Raising a lower bound with many small moment matrices: 6 electrons in 5 orbitals of the molecule N=BCCl with its N–B bond stretched to 2.25 Å

The molecule CH₃BClN (SMILES N=BCCl), with its N–B bond stretched from 1.24 to 2.25 Å. Its heavy atoms lie in the xy plane. Bond lengths in Å: N–H5 0.99. We keep 6 electrons in 5 localized RHF/6-31G orbitals, and freeze the other 32. Filled in the mean field: 1 = σ(B–N–H5), 2 = p(N), 3 = πz(N–B). Empty: 4 = πz*(N–B), 5 = σ*(N–B).

Let a_p and b_p remove an up and a down electron from orbital p, and E_pq = a_p†a_q + b_p†b_q. Then H = Σ h_pq E_pq + ½ Σ (pq|rs) (E_pq E_rs − δ_qr E_ps) is defined by these rounded integrals, with h_pq = h_qp and (pq|rs) = (qp|rs) = (rs|pq). Any others are set to zero. That can drop small repulsion integrals, apart from their mean field, which we add to h. With that and the rounding, this H is only a model of the active space. Energies are in millihartree.
h11 = −2620, h22 = −2633, h33 = −2311, h44 = −1880, h55 = −2236, h15 = −443, h34 = −560
(11|11) = 466, (11|22) = 446, (11|33) = 398, (11|44) = 352, (11|55) = 451, (22|22) = 588, (22|33) = 441, (22|44) = 345, (22|55) = 433, (33|33) = 423, (33|44) = 368, (33|55) = 411, (44|44) = 404, (44|55) = 413, (55|55) = 543
(12|12) = 21, (13|13) = 23, (14|14) = 18, (15|15) = 134, (23|23) = 21, (24|24) = 11, (25|25) = 23, (34|34) = 144, (35|35) = 24, (45|45) = 34
(11|15) = 67, (11|34) = 81, (22|15) = 129, (22|34) = 154, (33|15) = 66, (33|34) = 99, (44|15) = −14, (44|34) = −7, (55|15) = 12, (55|34) = 31
(12|25) = 13, (13|14) = −3, (13|35) = 2, (13|45) = 23, (14|35) = 17, (14|45) = −12, (15|34) = 112, (23|24) = 13, (35|45) = −4

E₀ is the lowest energy of this finite-basis H for 6 electrons with total spin 0. ⟨H⟩ is linear in the moments γ_pq = ⟨E_pq⟩ and Γ(pq|rs) = ⟨E_pq E_rs⟩ − δ_qr γ_ps, the spin-free one- and two-electron reduced density matrices (RDMs). As H is real, we can take the state to be real, with γ_pq = γ_qp and Γ(pq|rs) = Γ(rs|pq) = Γ(qp|sr). Minimizing ⟨H⟩ over all values of the moments that meet a chosen set of necessary conditions is a semidefinite program, and gives a lower bound (the variational 2-RDM method, or bootstrap).

Our operators are the excitations E_pq, the triplet excitations M_pq = √6 b_p†a_q, the singlet pairs S_pq = b_q a_p + b_p a_q, the triplet pairs T_pq = √6 a_q a_p, the hole pairs S† and T†, and c_p = √2 a_p and c†. The square roots only clear fractions. Averaging a state over all directions of its spin leaves γ and Γ unchanged, so we always do so, for trial states too. Then γ and Γ determine the averages of our operators' products. Normal ordering gives
⟨M_pq†M_rs⟩ = 3δ_pr γ_qs − Γ(qp|rs) − 2Γ(qs|rp)
⟨S_pq†S_rs⟩ = Γ(pr|qs) + Γ(ps|qr)
⟨T_pq†T_rs⟩ = Γ(pr|qs) − Γ(ps|qr)
For holes, add 2δ_pq w_rs + 2δ_rs w_pq − δ_ps w_rq − δ_rq w_ps to each Γ(pq|rs), where w = δ − γ.

The N-representability conditions that we impose are:
- Sum rules, two for the number of electrons and one for the total spin: Σ γ_pp = 6, Σ_r Γ(pq|rr) = 5γ_pq and Σ_r Γ(pr|rq) = −γ_pq.
- Box bounds: 0 ≤ γ_pp ≤ 2, 0 ≤ Γ(pp|qq) ≤ 4, and any other γ is within ±1 and Γ within ±2.
- ⟨A†A⟩ ≥ 0 for each single operator A above.
- The square O†O has ⟨O†O⟩ ≥ 0 for every real combination O of the operators in a chosen basis, so that their moment matrix ⟨A†B⟩ is positive semidefinite. It has a block for each type of operator, and the constant 1 counts as type E. Complete blocks give the P (S, T), Q (S†, T†) and G (E, M) conditions.

This H is small enough to diagonalize, so we do that first. To make a trial state, we take the main kets of the exact lowest state, and optimize and round their amplitudes. This trial state, which we don't normalize, gives an upper bound. In its kets, pq creates the singlet pair a_p†b_q† + a_q†b_p†, and pp creates a_p†b_p†.
ψ = 100|11 22 33⟩ − 41|11 22 44⟩ − 15|11 22 34⟩ − 12|22 33 55⟩ + 7|13 22 45⟩ + 6|22 44 55⟩ − 5|15 22 34⟩ − 5|15 22 44⟩ − 4|11 33 55⟩ + 4|15 22 33⟩
Its energy is U ≈ −8752.874, and its correlation energy, counted from its first ket, is 112. The orbitals hold 1.93, 2.00, 1.66, 0.34 and 0.07 electrons. By the gap we mean U minus the lower bound, and by a gain or loss a rise or fall of the lower bound. We also solve with complete blocks beforehand, and use that bound and E₀ to judge our progress and decide when to stop.

We start with these operators in the basis:
Complete blocks: E
The bound is then −8817.7.

Small matrices are cheaper than large ones, so instead of enlarging that basis we now choose small sets of operators of one type, and require each set's own moment matrix to be positive semidefinite. Sets may overlap. A step can start a new set, extend one, or merge two, and its cost is the number of new entries below the diagonal. At each step we look for moves that would rule out the current minimizer, and shortlist them by cheap estimates that use ψ. We try each candidate by solving again, and keep the one that gains most for its cost. Those that we show or work through are picked afterwards: the best of each sort of move, and a random sample of the others. Choices are made before rounding, and ties or very near ties are broken arbitrarily. Gains, losses and computed bounds follow from the rounded gaps, so a very small gain or loss shows as zero. Moments, matrix entries, weights and other diagnostics are each rounded from unrounded values, so they can disagree in the last digits, or show as zero when small. Numbers are computed in floating point unless they are called proved. Proved bounds are rounded outwards, and the windows between them come from the printed numbers, as do percentages. By the minimizer we mean the optimal moments, taken near their analytic centre if they aren't unique.

The dual solution is a certificate: it writes ⟨H⟩ as the bound plus nonnegative terms, such as weighted squares. A term's slack is its value in ψ, so the slacks add up to the gap and show where the bound, or ψ, falls short. In a tight certificate, an operator's square can therefore have a large weight only if the operator nearly annihilates ψ. A certificate's split into squares isn't unique, so squares that we quote in different places can come from different splits.

Step 1. The gap is 64.8. We try 18 candidates, and show 4.
Terms with most slack, taking at most one from each block: the square of E15 + 0.65 E34 − 0.65 E44 + 1.22 + … with weight 183 has 15; the square of S33† with weight 7.3 has 4.0.
The minimizer has Γ(45|54) = −0.21 (0.01 in ψ; coefficient 34 in ⟨H⟩, counting every term with this moment), Γ(14|35) = −0.27 (−0.04 in ψ; coefficient 34 in ⟨H⟩), Γ(11|33) = 3.25, Γ(13|31) = −1.66, Γ(15|34) = −0.34 and Γ(44|55) = 0.21. For O = S45 + 0.3 S13,
⟨O†O⟩ = [Γ(44|55) + Γ(45|54)] + 0.09[Γ(11|33) + Γ(13|31)] + 0.6[Γ(14|35) + Γ(15|34)] = 0.00 + 0.14 − 0.37 = −0.23, against 0.033 in ψ.
candidate | a violated O | ⟨O†O⟩ | in ψ | cost | gain
start {S13, S45} | S45 + 0.3 S13 | −0.23 | 0.033 | 1 | 2.3
start {S11†, S55†} | S11† + 0.3 S55† | −0.32 | 0.13 | 1 | 8.9
start {S22†, S33†, S44†} | S33† + 0.7 S22† + 0.7 S44† | −2.8 | 0.27 | 3 | 10.8
start {S22†, S55†} | S22† + 0.4 S55† | −0.74 | 0.51 | 1 | 6.2
We start {S11†, S55†}.

Step 2. The gap is 55.9. We try 18 candidates, and show 6.
The minimizer has Γ(25|25) = −0.77 (−0.06 in ψ; coefficient 23 in ⟨H⟩), γ22 = 1.80, γ55 = 0.23, Γ(22|55) = 0.27 and Γ(25|52) = 0.09. For O = M25 − 0.4 M52,
⟨O†O⟩ = [3γ55 − 2Γ(22|55) − Γ(25|52)] + 0.16[3γ22 − 2Γ(22|55) − Γ(25|52)] + 2.4Γ(25|25) = 0.06 + 0.76 − 1.85 = −1.03, against 0.78 in ψ.
candidate | a violated O | ⟨O†O⟩ | in ψ | cost | gain
add S22† to {S11†, S55†} | S22† + 0.4 S55† | −0.74 | 0.51 | 2 | 7.5
start {M25, M52} | M25 − 0.4 M52 | −1.0 | 0.78 | 1 | 4.4
start {S22, S33, S44} | S44 + 0.5 S33 + 0.3 S22 | −1.7 | 0.39 | 3 | 9.3
start {S13†, S45†} | S13† + 0.3 S45† | −0.22 | 0.033 | 1 | 3.8
start {S33†, S44†} | S33† + 0.5 S44† | −1.2 | 0.03 | 1 | 8.0
start {S33†, S44†, S55†} | S33† + 0.5 S44† + 0.3 S55† | −1.6 | 0.37 | 3 | 10.2
We start {S33†, S44†}.

Step 3. The gap is 47.9. We try 18 candidates, and show 6.
The minimizer has Γ(25|25) = −0.80 (−0.06 in ψ; coefficient 23 in ⟨H⟩), Γ(22|22) = 1.58 and Γ(55|55) = 0. For O = S55 + 0.4 S22,
⟨O†O⟩ = 2Γ(55|55) + 0.32Γ(22|22) + 1.6Γ(25|25) = 0.00 + 0.51 − 1.28 = −0.77, against 0.60 in ψ.
candidate | a violated O | ⟨O†O⟩ | in ψ | cost | gain
merge {S11†, S55†} and {S33†, S44†} | S33† + 0.8 S11† + 0.4 S44† + 0.4 S55† | −1.1 | 0.36 | 4 | 5.4
add S22† to {S11†, S55†} | S22† + 0.4 S55† | −0.80 | 0.51 | 2 | 7.4
start {S11, S55} | S55 + 0.2 S11 | −0.10 | 0.032 | 1 | 1.5
start {S22, S44, S55} | S55 + 0.7 S44 + 0.6 S22 | −2.0 | 1.6 | 3 | 9.7
start {S22, S55} | S55 + 0.4 S22 | −0.77 | 0.60 | 1 | 6.2
start {S22†, S33†, S55†} | S22† + 0.5 S33† + 0.5 S55† | −1.4 | 1.0 | 3 | 8.0
We start {S22, S55}.

Step 4. The gap is 41.7. We try 18 candidates, and show 7.
The minimizer has Γ(24|24) = −0.73 (0.00 in ψ; coefficient 11 in ⟨H⟩), Γ(22|22) = 1.70 (2.00 in ψ), γ22 = 1.85, γ44 = 0.40 and Γ(44|44) = 0.13. For O = S22† + 0.4 S44†,
⟨O†O⟩ = [4 − 4γ22 + 2Γ(22|22)] + 0.16[4 − 4γ44 + 2Γ(44|44)] + 1.6Γ(24|24) = 0.00 + 0.43 − 1.17 = −0.74, against 0.51 in ψ.
candidate | a violated O | ⟨O†O⟩ | in ψ | cost | gain
merge {S11†, S55†} and {S33†, S44†} | S33† + 0.8 S11† + 0.5 S44† + 0.4 S55† | −1.1 | 0.38 | 4 | 4.6
add S44 to {S22, S55} | S44 + 0.8 S55 + 0.5 S22 | −1.2 | 1.5 | 2 | 3.5
add S55† to {S33†, S44†} | S33† + 0.4 S44† + 0.3 S55† | −0.31 | 0.35 | 2 | 1.8
start {S22, S33, S44} | S44 + 0.4 S22 + 0.3 S33 | −0.81 | 0.69 | 3 | 2.1
start {S13†, S45†} | S13† + 0.3 S45† | −0.20 | 0.033 | 1 | 2.8
start {S22†, S44†} | S22† + 0.4 S44† | −0.74 | 0.51 | 1 | 2.5
start {S22†, S55†} | S22† + 0.2 S55† | −0.13 | 0.11 | 1 | 1.2
We start {S13†, S45†}.

Step 5. The gap is 38.9. We try 18 candidates, and show 9.
The minimizer has Γ(25|25) = −0.35 (−0.06 in ψ; coefficient 23 in ⟨H⟩), Γ(15|15) = −0.33 (−0.23 in ψ; coefficient 134 in ⟨H⟩), Γ(11|11) = 1.88, Γ(12|12) = −0.12, Γ(22|22) = 1.69 and Γ(55|55) = 0.072. For O = S55 + 0.2 S11 + 0.2 S22,
⟨O†O⟩ = 2Γ(55|55) + 0.08Γ(11|11) + 0.08Γ(22|22) + 0.8Γ(15|15) + 0.8Γ(25|25) + 0.16Γ(12|12) = 0.144 + 0.150 + 0.135 − 0.264 − 0.280 − 0.019 = −0.134, against 0.14 in ψ.
candidate | a violated O | ⟨O†O⟩ | in ψ | cost | gain
merge {S11†, S55†} and {S33†, S44†} | S33† + 0.9 S11† + 0.5 S44† + 0.4 S55† | −1.5 | 0.36 | 4 | 6.3
add S11 to {S22, S55} | S55 + 0.2 S11 + 0.2 S22 | −0.13 | 0.14 | 2 | 2.2
add S33 to {S22, S55} | S55 + 0.3 S33 | −0.21 | 0.35 | 2 | 4.2
add S22† to {S11†, S55†} | S22† + 0.8 S11† + 0.3 S55† | −0.72 | 0.11 | 2 | 2.8
add S44† to {S11†, S55†} | S11† + 0.2 S44† + 0.2 S55† | −0.15 | 0.15 | 2 | 2.4
start {S33, S44, S55} | S55 + 0.9 S44 + 0.6 S33 | −1.6 | 0.23 | 3 | 5.7
start {S11†, S22†} | S22† + 0.8 S11† | −0.29 | 0.065 | 1 | 0.9
start {S11†, S22†, S44†} | S22† + 0.5 S11† + 0.5 S44† | −1.3 | 0.83 | 3 | 3.6
start {S22†, S44†} | S22† + 0.4 S44† | −0.75 | 0.51 | 1 | 2.6
We start {S22†, S44†}.

Step 6. The gap is 36.3. We try 18 candidates, and show 6.
Terms with most slack: the square of E35 + 0.83 E14 − 0.41 E45 + 0.36 E53 + … with weight 28 has 9; the square of S55 + 0.19 S22 with weight 19 has 2.9.
The minimizer has Γ(35|35) = −0.52 (0.00 in ψ; coefficient 24 in ⟨H⟩), Γ(45|45) = −0.15 (0.00 in ψ; coefficient 34 in ⟨H⟩), Γ(33|33) = 1.53, Γ(34|34) = −0.60, Γ(44|44) = 0.17 and Γ(55|55) = 0.06. For O = S55 + 0.9 S44 + 0.6 S33,
⟨O†O⟩ = 2Γ(55|55) + 1.62Γ(44|44) + 0.72Γ(33|33) + 3.6Γ(45|45) + 2.4Γ(35|35) + 2.16Γ(34|34) = 0.12 + 0.28 + 1.10 − 0.54 − 1.25 − 1.30 = −1.59, against 0.23 in ψ.
candidate | a violated O | ⟨O†O⟩ | in ψ | cost | gain
merge {S11†, S55†} and {S33†, S44†} | S33† + 0.9 S11† + 0.5 S44† + 0.4 S55† | −1.6 | 0.36 | 4 | 6.3
add S33 to {S22, S55} | S55 + 0.3 S33 | −0.22 | 0.35 | 2 | 3.6
add S22† to {S11†, S55†} | S22† + 0.8 S11† + 0.3 S55† | −0.62 | 0.11 | 2 | 1.8
add S11† to {S22†, S44†} | S11† + S22† + 0.3 S44† | −0.50 | 0.38 | 2 | 1.0
start {S33, S44, S55} | S55 + 0.9 S44 + 0.6 S33 | −1.6 | 0.23 | 3 | 5.4
start {S22†, S34†} | S22† + 0.8 S34† | −0.63 | 0.079 | 1 | 1.3
We add S33 to {S22, S55}.

Step 7. The gap is 32.7. We try 19 candidates, and show 8.
The minimizer has Γ(24|24) = −0.17 (0.00 in ψ; coefficient 11 in ⟨H⟩), Γ(22|22) = 1.83 (2.00 in ψ), Γ(23|23) = −0.08 (0.00 in ψ; coefficient 21 in ⟨H⟩), γ22 = 1.90, γ33 = 1.64, γ44 = 0.41, Γ(33|33) = 1.57, Γ(34|34) = −0.63 and Γ(44|44) = 0.22. For O = S22† + 0.9 S33† + 0.5 S44†,
⟨O†O⟩ = [4 − 4γ22 + 2Γ(22|22)] + 0.81[4 − 4γ33 + 2Γ(33|33)] + 0.25[4 − 4γ44 + 2Γ(44|44)] + 3.6Γ(23|23) + 2Γ(24|24) + 1.8Γ(34|34) = 0.06 + 0.47 + 0.70 − 0.29 − 0.34 − 1.13 = −0.53, against 0.064 in ψ.
candidate | a violated O | ⟨O†O⟩ | in ψ | cost | gain
merge {S11†, S55†} and {S22†, S44†} | S11† + S22† + 0.3 S44† + 0.3 S55† | −1.0 | 0.37 | 4 | 4.5
add S44 to {S22, S33, S55} | S44 + 0.9 S55 + 0.5 S33 | −0.92 | 0.082 | 3 | 4.3
add S34† to {S33†, S44†} | S33† + 0.8 S34† + 0.3 S44† | −0.26 | 0.008 | 2 | 2.7
add S33† to {S22†, S44†} | S22† + 0.9 S33† + 0.5 S44† | −0.53 | 0.064 | 2 | 0.7
start {M33, M34, M43} | M34 − 0.9 M33 − 0.3 M43 | −0.45 | 0.073 | 3 | 1.6
start {S33, S44, S55} | S44 + 0.9 S55 + 0.5 S33 | −0.92 | 0.082 | 3 | 2.9
start {S34, S44} | S34 − 0.8 S44 | −0.12 | 0.12 | 1 | 1.1
start {S33†, S34†} | S34† + 0.6 S33† | −0.10 | 0.052 | 1 | 0.6
We add S44 to {S22, S33, S55}.

Step 8. The gap is 28.35. We try 20 candidates, and show 6.
The minimizer has Γ(23|24) = −0.20 (0.00 in ψ; coefficient 26 in ⟨H⟩) and Γ(22|22) = 1.80 (2.00 in ψ). For A = S22†, B = S34† and C = S33†,
⟨A†A⟩ = 4 − 4γ22 + 2Γ(22|22) = 0.00
⟨A†B⟩ = 2Γ(23|24) = −0.40, ⟨B†B⟩ = 2 − γ33 − γ44 + Γ(33|44) + Γ(34|43) = 0.15
⟨A†C⟩ = 2Γ(23|23) = −0.13, ⟨B†C⟩ = −2γ34 + 2Γ(33|34) = −0.38, ⟨C†C⟩ = 4 − 4γ33 + 2Γ(33|33) = 0.52
So O = A + B + 0.5C has ⟨O†O⟩ = −1.0, against 0.04 in ψ.
candidate | a violated O | ⟨O†O⟩ | in ψ | cost | gain
merge {S11†, S55†} and {S22†, S44†} | S22† + 0.9 S11† + 0.3 S55† + 0.2 S44† | −0.69 | 0.23 | 4 | 3.66
add S34† to {S33†, S44†} | S34† + 0.6 S33† | −0.12 | 0.052 | 2 | 2.84
start {S34, S44} | S34 − 0.7 S44 | −0.11 | 0.080 | 1 | 1.13
start {S22†, S33†, S34†} | S22† + S34† + 0.5 S33† | −1.0 | 0.04 | 3 | 4.27
start {S22†, S55†} | S22† + 0.2 S55† | −0.14 | 0.11 | 1 | 1.69
start {T15†, T34†} | T15† + T34† | −0.11 | 0.046 | 1 | 0.49
We start {S22†, S55†}.

Step 9. The gap is 26.66. We try 19 candidates, and show 7.
Slack in each block or other part of the certificate, leaving out any that rounds to zero: single operators 1.6, E 20.7, S 2.1, S† 2.3.
Terms with most slack: the square of E15 + 0.96 E34 − 0.87 E44 + 1.61 + … with weight 119 has 7; the square of S55 + 0.71 S44 + 0.39 S33 + 0.19 S22 with weight 10 has 2.0.
candidate | a violated O | ⟨O†O⟩ | in ψ | cost | gain
merge {S11†, S55†} and {S22†, S55†} | S11† + S22† + 0.3 S55† | −0.48 | 0.086 | 1 | 0.51
add S34† to {S33†, S44†} | S33† + 0.8 S34† + 0.3 S44† | −0.22 | 0.008 | 2 | 2.03
add S34† to {S22†, S44†} | S22† + 0.9 S34† | −0.51 | 0.10 | 2 | 0.75
add S34† to {S22†, S55†} | S22† + 0.9 S34† | −0.51 | 0.10 | 2 | 1.10
start {M24, M32} | M24 − 0.5 M32 | −0.33 | 0.26 | 1 | 0.52
start {M33, M34, M43} | M34 − 0.9 M33 − 0.3 M43 | −0.33 | 0.073 | 3 | 0.89
start {S22†, S33†, S34†} | S22† + S34† + 0.5 S33† | −0.88 | 0.040 | 3 | 3.32
We start {S22†, S33†, S34†}.

Step 10. The gap is 23.34. We try 18 candidates, and show 8.
candidate | a violated O | ⟨O†O⟩ | in ψ | cost | gain
merge {S11†, S55†} and {S22†, S55†} | S11† + S22† + 0.3 S55† | −0.44 | 0.086 | 1 | 0.52
merge {S11†, S55†} and {S22†, S44†} | S11† + 0.9 S22† + 0.3 S55† + 0.2 S44† | −0.58 | 0.22 | 4 | 2.24
merge {S33†, S44†} and {S22†, S44†} | S22† + S33† + 0.5 S44† | −0.54 | 0.037 | 1 | 0.44
merge {S33†, S44†} and {S22†, S33†, S34†} | S33† + 0.9 S22† + 0.5 S44† + 0.1 S34† | −0.49 | 0.042 | 2 | 2.07
add S11 to {S22, S33, S44, S55} | S55 + 0.2 S11 + 0.1 S22 | −0.095 | 0.048 | 4 | 3.55
add S22† to {S11†, S55†} | S11† + S22† + 0.3 S55† | −0.44 | 0.086 | 2 | 0.52
start {S33, S34, S44} | S44 − 0.8 S34 + 0.3 S33 | −0.20 | 0.008 | 3 | 1.96
start {S23†, S24†} | S23† + 0.8 S24† | −0.13 | 0.002 | 1 | 2.13
We start {S23†, S24†}.

Step 11. The gap is 21.21. We try 19 candidates, and show 8.
The minimizer has γ55 = 0.14 (0.07 in ψ) and Γ(13|54) = −0.04 (0.00 in ψ; coefficient 46 in ⟨H⟩). For A = T15† and B = T34†,
⟨A†A⟩ = 6 − 3γ11 − 3γ55 + Γ(11|55) − Γ(15|51) = 0
⟨A†B⟩ = Γ(13|54) − Γ(14|53) = −0.064, ⟨B†B⟩ = 6 − 3γ33 − 3γ44 + Γ(33|44) − Γ(34|43) = 0.01
So O = A + 0.9B has ⟨O†O⟩ = −0.11, against 0.041 in ψ.
candidate | a violated O | ⟨O†O⟩ | in ψ | cost | gain
merge {S33†, S44†} and {S22†, S44†} | S22† + 0.9 S33† + 0.4 S44† | −0.50 | 0.014 | 1 | 0.64
merge {S33†, S44†} and {S22†, S33†, S34†} | S22† + 0.9 S33† + 0.4 S44† − 0.04 S34† | −0.50 | 0.014 | 2 | 2.22
merge {S22†, S44†} and {S22†, S33†, S34†} | S22† + 0.9 S33† + 0.4 S44† − 0.04 S34† | −0.50 | 0.014 | 2 | 2.22
add S15† to {S11†, S55†} | S11† + 0.6 S15† + 0.2 S55† | −0.048 | 0.013 | 2 | 0.81
add S33† to {S22†, S44†} | S22† + 0.9 S33† + 0.4 S44† | −0.50 | 0.014 | 2 | 0.64
add S44† to {S22†, S33†, S34†} | S22† + 0.9 S33† + 0.4 S44† | −0.50 | 0.014 | 3 | 2.22
start {T14†, T35†} | T14† + 0.4 T35† | −0.048 | 0.082 | 1 | 0.21
start {T15†, T34†} | T15† + 0.9 T34† | −0.11 | 0.041 | 1 | 0.61
We merge {S33†, S44†} and {S22†, S33†, S34†}.

Step 12. The gap is 18.99. We try 20 candidates, and show 8.
Slack by part: single operators 1.6, E 13.4, S 1.5, S† 2.5.
Terms with most slack: the square of E15 + 0.69 E34 − 0.66 E44 + 1.2 + … with weight 172 has 5.9; the square of S55 + 0.92 S44 + 0.48 S33 + 0.16 S22 with weight 8.7 has 1.4.
The minimizer has γ55 = 0.12 (0.07 in ψ) and Γ(13|54) = −0.04 (0.00 in ψ; coefficient 46 in ⟨H⟩). For A = T15† and B = T34†,
⟨A†A⟩ = 6 − 3γ11 − 3γ55 + Γ(11|55) − Γ(15|51) = 0
⟨A†B⟩ = Γ(13|54) − Γ(14|53) = −0.060, ⟨B†B⟩ = 6 − 3γ33 − 3γ44 + Γ(33|44) − Γ(34|43) = 0.04
So O = A + 0.7B has ⟨O†O⟩ = −0.064, against 0.034 in ψ.
candidate | a violated O | ⟨O†O⟩ | in ψ | cost | gain
merge {S11†, S55†} and {S22†, S33†, S34†, S44†} | S11† + 0.9 S33† + 0.5 S44† + 0.2 S22† + 0.1 S34† | −0.35 | 0.13 | 8 | 2.92
merge {S11†, S55†} and {S22†, S44†} | S11† + 0.9 S22† + 0.2 S44† + 0.2 S55† | −0.30 | 0.14 | 4 | 1.98
merge {S22†, S44†} and {S22†, S55†} | S22† + 0.1 S44† + 0.1 S55† | −0.033 | 0.050 | 1 | 0.31
add S44† to {S11†, S55†} | S11† + 0.2 S44† + 0.2 S55† | −0.063 | 0.15 | 2 | 1.29
start {S11, S33, S55} | S55 + 0.2 S11 + 0.1 S33 | −0.060 | 0.064 | 3 | 0.33
start {S11†, S33†, S44†} | S11† + 0.9 S33† + 0.5 S44† | −0.33 | 0.11 | 3 | 0.42
start {S14†, S35†} | S14† − 0.3 S35† | −0.022 | 0.068 | 1 | 0.24
start {T15†, T34†} | T15† + 0.7 T34† | −0.064 | 0.034 | 1 | 0.61
We add S44† to {S11†, S55†}.

Step 13. The gap is 17.70. We try 18 candidates, and show 9.
The minimizer has Γ(24|24) = −0.18 (0.00 in ψ; coefficient 11 in ⟨H⟩) and Γ(25|25) = −0.20 (−0.06 in ψ; coefficient 23 in ⟨H⟩). For A = S22†, B = S44† and C = S55†,
⟨A†A⟩ = 4 − 4γ22 + 2Γ(22|22) = 0.045
⟨A†B⟩ = 2Γ(24|24) = −0.36, ⟨B†B⟩ = 4 − 4γ44 + 2Γ(44|44) = 3.19
⟨A†C⟩ = 2Γ(25|25) = −0.40, ⟨B†C⟩ = 2Γ(45|45) = 0.20, ⟨C†C⟩ = 4 − 4γ55 + 2Γ(55|55) = 3.60
So O = A + 0.1B + 0.1C has ⟨O†O⟩ = −0.035, against 0.050 in ψ.
candidate | a violated O | ⟨O†O⟩ | in ψ | cost | gain
merge {S22†, S44†} and {S22†, S55†} | S22† + 0.1 S44† + 0.1 S55† | −0.035 | 0.050 | 1 | 0.43
merge {S22†, S55†} and {S11†, S44†, S55†} | S22† + 0.9 S11† + 0.2 S55† + 0.1 S44† | −0.23 | 0.048 | 2 | 0.69
merge {S22†, S55†} and {S22†, S33†, S34†, S44†} | S22† + 0.6 S33† + 0.3 S34† + 0.3 S44† + 0.2 S55† | −0.073 | 0.14 | 3 | 1.06
add S35† to {S13†, S45†} | S13† + 0.4 S35† + 0.2 S45† | −0.059 | 0.021 | 2 | 1.27
add S55† to {S22†, S44†} | S22† + 0.1 S44† + 0.1 S55† | −0.035 | 0.050 | 2 | 0.43
add S15† to {S11†, S44†, S55†} | S11† + 0.7 S15† + 0.2 S55† | −0.056 | 0.014 | 3 | 1.05
add S22† to {S11†, S44†, S55†} | S11† + S22† + 0.3 S55† | −0.20 | 0.086 | 3 | 0.69
start {S11, S15, S55} | S55 − 0.6 S15 + 0.2 S11 | −0.081 | 0.019 | 3 | 0.49
start {T15†, T34†} | T15† + 0.7 T34† | −0.073 | 0.034 | 1 | 0.72
We start {T15†, T34†}.

Step 14. The gap is 16.98. We try 20 candidates, and show 6.
The minimizer has Γ(13|35) = −0.18 (−0.10 in ψ; coefficient 4 in ⟨H⟩) and Γ(15|34) = −0.32 (−0.26 in ψ; coefficient 224 in ⟨H⟩). For A = S13†, B = S35† and C = S45†,
⟨A†A⟩ = 2 − γ11 − γ33 + Γ(11|33) + Γ(13|31) = 0.087
⟨A†B⟩ = −γ15 + Γ(13|35) + Γ(15|33) = −0.17, ⟨B†B⟩ = 2 − γ33 − γ55 + Γ(33|55) + Γ(35|53) = 0.27
⟨A†C⟩ = Γ(14|35) + Γ(15|34) = −0.38, ⟨B†C⟩ = −γ34 + Γ(34|55) + Γ(35|54) = 0.15, ⟨C†C⟩ = 2 − γ44 − γ55 + Γ(44|55) + Γ(45|54) = 1.66
So O = A + 0.4B + 0.2C has ⟨O†O⟩ = −0.067, against 0.021 in ψ.
candidate | a violated O | ⟨O†O⟩ | in ψ | cost | gain
merge {S22†, S55†} and {S22†, S33†, S34†, S44†} | S22† + 0.5 S33† + 0.3 S34† + 0.2 S44† + 0.14 S55† | −0.057 | 0.050 | 3 | 0.89
merge {S22†, S33†, S34†, S44†} and {S11†, S44†, S55†} | S11† + 0.9 S33† + 0.4 S44† + 0.2 S55† | −0.43 | 0.036 | 6 | 2.19
add S35† to {S13†, S45†} | S13† + 0.4 S35† + 0.2 S45† | −0.067 | 0.021 | 2 | 1.20
add S11† to {S22†, S55†} | S11† + S22† + 0.3 S55† | −0.16 | 0.086 | 2 | 0.29
add S15† to {S11†, S44†, S55†} | S11† + 0.6 S15† + 0.2 S55† | −0.049 | 0.013 | 3 | 1.02
start {S11, S15, S55} | S55 − 0.5 S15 + 0.2 S11 | −0.073 | 0.018 | 3 | 0.40
We add S35† to {S13†, S45†}.

Steps 15 to 18, showing only what we keep:
step | gap | choice | cost | gain
15 | 15.78 | add S11 to {S22, S33, S44, S55} | 4 | 1.80
16 | 13.98 | merge {S22†, S44†} and {S22†, S55†} | 1 | 0.37
17 | 13.61 | add S15† to {S11†, S44†, S55†} | 3 | 0.87
18 | 12.74 | merge {S22†, S44†, S55†} and {S11†, S15†, S44†, S55†} | 2 | 1.00

We stop here to keep the program small. We end with 6 sets and 31 entries, for which the bound is −8764.61 and the gap is 11.74:
set | loss if removed
S11, S22, S33, S44, S55 | 9.77
S23†, S24† | 2.17
S22†, S33†, S34†, S44† | 9.46
S13†, S35†, S45† | 8.57
S11†, S15†, S22†, S44†, S55† | 9.07
T15†, T34† | 0.80
Merging all the sets of each type would take 77 entries and leave a gap of 10.14.

Completing every block, which gives all of P, Q and G, would leave a gap of 7.34. Adding the T1 and T2 conditions as well, ⟨O†O + OO†⟩ ≥ 0 for every cubic O, would leave 1.521.

The sum-of-squares certificate for the conditions that we chose, rounded to rational numbers and verified in exact arithmetic, proves E₀ ≥ −8764.62. These are some of its main squares:
weight | operator | slack
209 | E15 − 0.54 E44 + 0.45 E34 + 1.26 + … | 3.4
60 | E34 − 0.69 E44 − 0.42 E55 + 1.05 + … | 1.8
53 | S11† + 0.3 S15† + 0.18 S55† + 0.18 S22† + … | 0.4
42 | E13 + 0.42 E54 + 0.24 E31 + 0.17 E45 + … | 0.6
24 | S34† + 0.96 S33† + 0.27 S22† + 0.23 S44† | 0.4
14 | S55 + 0.57 S44 + 0.3 S33 + 0.17 S11 + … | 0.6
To see why S11† and S55† go together, note that S11†|22 33 55⟩ = S55†|11 22 33⟩. These kets have amplitudes −12 and 100 in ψ, so they cancel in S11† + 0.12 S55†. Its square averages to 0.0024 in ψ, against 0.056 for S11† alone.
Note that E13|13 22 45⟩ = 2 E54|11 22 44⟩ and E13|15 22 34⟩ = −E54|11 22 44⟩. In ψ, |13 22 45⟩, |15 22 34⟩ and |11 22 44⟩ have amplitudes 7, −5 and −41, so they cancel in E13 + 0.46 E54. Its square averages to 0.021 in ψ, against 0.081 for E13 alone.
Note that S34†|11 22 34⟩ = −S33†|11 22 44⟩. These kets have amplitudes −15 and −41 in ψ, so they cancel in S34† + 0.37 S33†. Its square averages to 0.029 in ψ, against 0.12 for S34† alone.

With the trial state, we have proved −8764.62 ≤ E₀ ≤ −8752.87, a window of 11.75, or 10% of ψ's correlation energy. Our earlier diagonalization gave E₀ ≈ −8753.91, so the lower bound is off by 10.71 and the upper by 1.04.